Three proposed lower bounds for Kr³⁰⁺

In atomic units and in the continuum, six electrons around a fixed charge 36 have H = Σ (pᵢ²/2 − 36/rᵢ) + Σ 1/rᵢⱼ, with 15 pairs. E is the lowest energy.
Test these claims.
(a) Bazley's projection gives a pair a repulsion of at least 576/35, from ⟨r₁₂⟩ = 35/576. With 15 pairs added to the bare shells, E ≥ −648·(2 + 4/4) + 15·576/35.
(b) The shells hold 2, 4. Each electron is screened by those in lower shells and by half of the others in its own, so E ≥ −2·35.5²/2 − 4·32.5²/8.
(c) Two electrons in the bare 1s orbital repel by at least 576/35, from ⟨r₁₂⟩ = 35/576. Adding that to the bare shells, E ≥ −648·(2 + 4/4) + 576/35.

Final and intermediate bounds are rounded outwards (lower ones down, upper ones up) unless marked otherwise. Gaps come from the printed bounds.

1. A trial state. For this bound, take the filling 1s² 2p⁴, which needn't be the atom's own. Average over determinants and drop exchange. By Newton's theorem each pair repels by at most ⟨1/r⟩ of its later member, so each subshell sees a point charge Z* and can be hydrogenic. Within a nodeless one there is a further factor 1 − C(4n, 2n)/16ⁿ, at most 5/8 for 1s and 0.73 for 2p.
1s²: Z* = 36 − 5/16 = 35.6875, energy −2·35.6875²/2 ≤ −1273.5
2p⁴: Z* = 36 − 2 − 1.5·0.73 = 32.905, energy −4·32.905²/8 ≤ −541.3
The sum gives E ≤ −1814.8.

2. A bound that holds. Without repulsion the levels −648/n² fill as 2, 4, so E ≥ −648·(2 + 4/4) = −1944.

3. The claims.
(a) comes to −1697.2 (rounded down), and is false: the trial state lies at least 117.6 below it. The projection only counts pairs with both electrons in 1s, and at most one of the 15 is there.
(b) comes to −1788.4 (rounded down), and is false: the trial state lies at least 26.4 below it. Newton's theorem makes that the most screening, not the least, so the number is an upper bound.
(c) comes to −1927.6 (rounded down), and is sound. Bazley's projection gives Σ 1/rᵢⱼ ≥ (576/35)n↑n↓ for the 1s occupations, and avoiding it by a move to n = 2 costs 486.

Result: −1927.6 ≤ E ≤ −1814.8. Relative to the trial state's total binding, 1814.8, the gaps are 7.1% (no repulsion) and 6.2% (claim (c)).